Two strictly correlated electrons in a dot of 8 squares

In the continuous plane, the density ρ is constant on unit squares, listed with their lowest corners: A (0,0) 0.35, B (1,0) 0.2, C (2,0) 0.1, D (1,1) 0.1, E (2,1) 0.3, F (1,2) 0.35, G (2,2) 0.3, H (1,3) 0.3. Pairs at distance d repel with w = 1/d. V is the least mean repulsion of any plan, a joint distribution of the 2 positions with density ρ.

Bounds on V are rounded outwards (lower ones down, upper ones up). Gaps come from the printed numbers.

With ∫rρ = (3.35, 3.6) and ∫r²ρ ≈ 15.73, the mean d² of a pair is at most about 2(15.73 − 24.18/2) = 7.28, which would need a fixed centre of mass. As w is falling and convex in d², V ≥ 0.370.

A plan on cell centres becomes a continuous one, with the same distances, when all particles slide together across their cells. This one gives V ≤ 0.448:
probability | cells | d² | repulsion, rounded
0.05 | AE | 5 | 0.447
0.3 | AG | 8 | 0.354
0.2 | BF | 4 | 0.500
0.1 | CF | 5 | 0.447
0.1 | DH | 4 | 0.500
0.05 | EF | 2 | 0.707
0.2 | EH | 5 | 0.447

For a lower bound, take any plan and round each coordinate up or down at random, independently and without bias, to a mesh of spacing h. That adds a variance of h²/6 on average, so if w″ ≤ κ the repulsion rises by at most κh²/6 for each pair and axis, or κh²/3 in all. Lowering 1/d to (3c² − d²)/(2c³) for d < c makes κ = 2/c³. Whatever the plan, each cell's weight goes equally to its corners, giving node occupations m. So for any potential u on the nodes, the rounded plan costs at least the mesh bound, Σmu + min(repulsion − Σu), minimized over all their configurations. For h = 1 and c = 2.5, with an optimal u rounded:
y = 0, x = 0, 1, 2, 3: m = 0.0875, 0.1375, 0.075, 0.025; u = 0, 0.059, 0.076, 0.032
y = 1, x = 0, 1, 2, 3: m = 0.0875, 0.1625, 0.175, 0.1; u = 0.059, 0.182, 0.2, 0.113
y = 2, x = 1, 2, 3: m = 0.1125, 0.2625, 0.15; u = 0.214, 0.246, 0.15
y = 3, x = 1, 2, 3: m = 0.1625, 0.2375, 0.075; u = 0.133, 0.15, 0.064
y = 4, x = 1, 2: m = 0.075, 0.075; u = 0.01, 0.027
Rounded down, Σmu is 0.2716 and the minimum is 0.1062, with particles at (2, 1) and (1, 4).

Finer meshes, with upper bounds from sliding plans across cells of side h (the best of which stands for V in gap/V), give
h | nodes | c | mesh bound | κh²/3, rounded up | V ≥ | V ≤ | gap/V | time
1 | 16 | 2.5 | 0.377 | 0.043 | 0.334 | 0.448 | 28% | 0.02 s
1/2 | 47 | 2.3 | 0.398 | 0.014 | 0.384 | 0.422 | 9.2% | 0.02 s
1/3 | 94 | 2.2 | 0.4040 | 0.0070 | 0.3970 | 0.4150 | 4.4% | 0.04 s
1/4 | 157 | 2.2 | 0.4050 | 0.0040 | 0.4010 | 0.4132 | 3.0% | 0.07 s
1/6 | 331 | 2.1 | 0.4077 | 0.0020 | 0.4057 | 0.4118 | 1.5% | 0.2 s
1/8 | 569 | 2 | 0.4094 | 0.0014 | 0.4080 | 0.4113 | 0.80% | 0.5 s

Averages over the finest plan (uncertified):
one electron in | its partner's position | distance
A, around (0.5, 0.5) | (2.3, 2.3) | 2.6
B, around (1.5, 0.5) | (1.8, 2.9) | 2.5
C, around (2.5, 0.5) | (1.4, 2.5) | 2.3
D, around (1.5, 1.5) | (2.1, 3.2) | 2.3
E, around (2.5, 1.5) | (1.0, 2.7) | 2.3
F, around (1.5, 2.5) | (2.0, 0.6) | 2.3
G, around (2.5, 2.5) | (0.7, 0.7) | 2.6
H, around (1.5, 3.5) | (2.0, 1.2) | 2.4